The first gap of a non-separable three-dimensional optical lattice, without searching the zone

An atom in the infinite continuum has H = −(∂x² + 2∂y² + 2∂z²) + V, of period 2π in each coordinate, with

V = −2.5 C₁ − 2 C₂ − 2.5 C₃ + C₄ + 0.4 C₅ + C₆ + C₇ − 0.6 C₈
C₁ = cos x
C₂ = cos y
C₃ = cos z
C₄ = cos x cos z
C₅ = cos x cos 2y
C₆ = cos 2y cos z
C₇ = cos y cos 2z
C₈ = cos 2x cos y cos z

All quantities are dimensionless, and Eₙ(k) is the nth Bloch level. Bound Δ = min E₂(k) − max E₁(k).

Bounds are rounded outwards (lower ones down, upper ones up). Percentages and bounds on Δ come from the printed numbers.

First compare with separable potentials. For factors in [−1, 1], a product falls short of 1 by at most the sum of their shortfalls, and is at most the mean of their squares. Both bounds are exact at the origin:

−1 + cos x + cos z ≤ C₄ ≤ 1/2 + (1/4) cos 2x + (1/4) cos 2z
−1 + cos x + cos 2y ≤ C₅ ≤ 1/2 + (1/4) cos 2x + (1/4) cos 4y
−1 + cos 2y + cos z ≤ C₆ ≤ 1/2 + (1/4) cos 4y + (1/4) cos 2z
−1 + cos y + cos 2z ≤ C₇ ≤ 1/2 + (1/4) cos 2y + (1/4) cos 4z
−2 + cos 2x + cos y + cos z ≤ C₈ ≤ 1/2 + (1/6) cos 4x + (1/6) cos 2y + (1/6) cos 2z
V ≥ V₋ = −3.7 − 1.1 cos x − 0.1 cos 4x − cos y + 1.3 cos 2y − 0.5 cos z + 0.9 cos 2z
V ≤ V₊ = 2.9 − 2.5 cos x − 0.25 cos 2x − 2.6 cos y + 0.25 cos 2y + 0.35 cos 4y − 3.1 cos z + 0.5 cos 2z + 0.25 cos 4z

Their bands are sums of one-dimensional bands, whose edges are periodic or antiperiodic levels. Leaving out the constants:

axis | V₋: band 1 starts above | V₋: band 2 starts above | V₊: band 1 ends below
x | −0.442 | 0.610 | −1.545
y | −0.253 | 0.634 | −1.051
z | −0.095 | 0.609 | −1.341

So E₁ ≤ 2.9 − 1.545 − 1.051 − 1.341 = −1.037 and, exciting along z, E₂ ≥ −3.7 − 0.442 − 0.253 + 0.609 = −3.786. These bounds overlap, so they don't decide whether there is a gap.

Next put walls at x, y, z = ±π. Every Bloch state is allowed by free (Neumann) walls, and every state within hard (Dirichlet) walls obeys any Bloch condition. So at all k, E₂ is at least the second free level N₂, and E₁ at most the first hard level D₁. The box's states separate by parity. Term by term V ≥ −(2.5×1 + 2×1 + 2.5×1 + 1×1 + 0.4×1 + 1×1 + 1×1 + 0.6×1) = −11, and subdividing the cell proves V ≥ v = −5.63.

The factor cosⁿ(x/2) vanishes on the walls, and has ⟨−∂x²⟩ = n²/(8n − 4) and ⟨cos hx⟩ = n!²/[(n − h)!(n + h)!]. The product with n = 3, 1 and 2 has kinetic energy 9/20 + 1/2 + 2/3, and ⟨C₁⟩ = 3/4, ⟨C₂⟩ = 1/2, ⟨C₃⟩ = 2/3, ⟨C₄⟩ = 1/2, ⟨C₅⟩ = 0, ⟨C₆⟩ = 0, ⟨C₇⟩ = 1/12 and ⟨C₈⟩ = 1/10. So D₁ ≤ −2.401.

N₂ is the least of the second all-even free level and the other parities' lowest ones.

In large bases of sines and cosines, Ritz's method and a Schur complement, with V ≥ −5.63 on the omitted functions, give:

walls | first function | its energy | lowest level | second level
free | 1 | 0 | [−2.734, −2.733] | [−0.072, −0.071]
free | sin(z/2) | 1.75 | [−1.19894, −1.19893] | –
free | sin(y/2) | 1.5 | [−1.169, −1.168] | –
free | sin(x/2) | 1.5 | [−1.035, −1.034] | –
free | sin(y/2) sin(z/2) | 3.25 | [0.819, 0.820] | –
free | sin(x/2) sin(z/2) | 3.5 | [0.694, 0.695] | –
free | sin(x/2) sin(y/2) | 3 | [0.426, 0.427] | –
free | sin(x/2) sin(y/2) sin(z/2) | 5 | [2.870, 2.871] | –
hard | cos(x/2) cos(y/2) cos(z/2) | −2 | [−2.54952, −2.54951] | –

So N₂ ≥ −1.19894, from the sin(z/2) level, D₁ ≤ −2.54951, and Δ ≥ 1.35057. Conversely, E₂ ≤ −1.19893 at k = (0, 0, 1/2) and E₁ ≥ −2.54952 at (1/2, 1/2, 1/2), so Δ ≤ 1.35059. Reflected in the walls, a box's states are Bloch states, and here the walls lose nothing within the precision. Smaller bases, with at least one function for each level, fall short of that upper bound on Δ as follows.

kinetic energy up to | free functions | N₂ ≥ | D₁ ≤ | Δ ≥ | relative shortfall | time
1 | 9 | −5.00 | −1.99 | −3.01 | 323% | 40 ms
2.5 | 19 | −3.82 | −1.99 | −1.83 | 235% | 0.1 s
5 | 45 | −2.10 | −2.34 | 0.24 | 82% | 33 ms
10 | 102 | −1.209 | −2.525 | 1.316 | 2.6% | 36 ms
20 | 251 | −1.1997 | −2.5489 | 1.3492 | 0.10% | 51 ms
40 | 652 | −1.19894 | −2.54950 | 1.35056 | 0.0022% | 0.1 s

Moving one pair of walls to 0 and 2π gives N₂ ≥ −2.729 and D₁ ≤ −0.86 for x; N₂ ≥ −2.652 and D₁ ≤ −1.103 for y; N₂ ≥ −2.641 and D₁ ≤ −1.142 for z. Each of these fails to separate the bands.